Rydberg blockade on a 7×2 array, at detuning Δ = 0

14 atoms sit on a square grid of spacing 1:
  1  2
  3  4
  5  6
  7  8
  9 10
 11 12
 13 14
A radius of 1.6 blockades 31 pairs. No such pair may be doubly excited. In units of half the Rabi frequency, H = −Σ σˣᵢ − Δk on the allowed configurations, where k counts excited atoms and Δ = 0. Bound the lowest energy E₀.

Bounds, including those on Hψ/ψ, ⟨k⟩ and the cliques' levels, are rounded outwards (lower ones down, upper ones up). Widths come from the printed bounds.

Keeping the blockade only inside the cliques {1,2,3,4}, {5,6}, {7,8,9,10}, {11,12,13,14} enlarges the space, which can only lower the energy. Each clique is then a superatom whose drive grows as √size, with lowest level −√4 = −2 and −√2 > −1.415, so E₀ ≥ −3×2 − 1.415 = −7.415.

Off-diagonal elements are ≤ 0, so E₀ ≥ min Hψ/ψ for any ψ > 0 (Barta). The N(k) configurations with k excitations leave at most F(k) atoms free to be excited. Take ψ = 0.53ᵏ. Then Hψ/ψ (last column) is lowest for an excited set that leaves the most free:
k | N | such a set | its free atoms | F | −k/0.53 − 0.53F ≥
0 | 1 | {} | {1…14} | 14 | −7.42
1 | 14 | {1} | {5…14} | 10 | −7.19
2 | 60 | {1,5} | {9…14} | 6 | −6.96
3 | 80 | {1,5,9} | {13,14} | 2 | −6.73
4 | 16 | {1,5,9,13} | {} | 0 | −7.55
So this ψ gives E₀ ≥ −7.55. From above, ψ = 0.5ᵏ weights the rows by N×0.25ᵏ ≈ 1, 3.50, 3.75, 1.25, 0.0625. The unrounded weights give ⟨k⟩ ≥ 1.568, so E₀ ≤ −(2/0.5)⟨k⟩ ≤ −6.27.

Now let ψ be any function of k. Barta gives E₀ ≥ −7.03 if every ratio r(k) = ψ(k+1)/ψ(k) has F(k)r(k) ≤ 7.03 − k/r(k−1). Rounding each down:
  r(0) = 7.03/14 → 0.5021
  r(1) = (7.03 − 1/0.5021)/10 → 0.5038
  r(2) = (7.03 − 2/0.5038)/6 → 0.51
  r(3) = (7.03 − 3/0.51)/2 → 0.5738
and finally 7.03 − 4/0.5738 ≈ 0.059 ≥ 0. This is a tridiagonal eigenproblem with squared off-diagonals (k+1)F(k) = 14, 20, 18, 8. Rayleigh's upper bound replaces F(k) by its mean (k+1)N(k+1)/N(k), giving 14, 2²×60/14 ≈ 17.1, 3²×80/60 ≈ 12.0, 4²×16/80 ≈ 3.20.

Or each excited atom brings its own factor:
atoms | neighbours | factor | true occupation ≈
1, 2, 13, 14 | 1: {2,3,4} | 0.57 | 0.18
3, 4, 11, 12 | 3: {1,2,4,5,6} | 0.42 | 0.06
5, 6, 9, 10 | 5: {3,4,6,7,8} | 0.57 | 0.13
7, 8 | 7: {5,6,8,9,10} | 0.42 | 0.07
Of the 171 configurations, none is worse than the first of these three:
  {3,7,11} excited, none free: −3/0.42 ≥ −7.143
  none excited, all free: −8×0.57 − 6×0.42 ≥ −7.080
  {1,5,9,13} excited, none free: −4/0.57 ≥ −7.018
So E₀ ≥ −7.143, against −7.55 with one factor.

Barta's and Rayleigh's bounds, each optimized separately, with parameters counted after symmetry and widths relative to the 6.3863 that driving provably gains:
  ψ(k), from the two tridiagonal eigenvalues (4 parameters): [−7.0279, −6.2913], 12%
  a factor per excited atom (4 parameters): [−7.0711, −6.3665], 11%
  × a function of k (7 parameters): [−6.7417, −6.3722], 5.8%
  × a factor per free atom (10 parameters): [−6.4268, −6.3854], 0.65%
  eigenvector (all 171 configurations): [−6.3864, −6.3863]

Elsewhere ψ(k) gives [−2.90, −2.77] at Δ = −4, [−11.63, −10.38] at Δ = 2 and [−80.41, −80.16] at Δ = 20. For large Δ the ends approach −4Δ − 8/Δ and −4Δ − 3.20/Δ.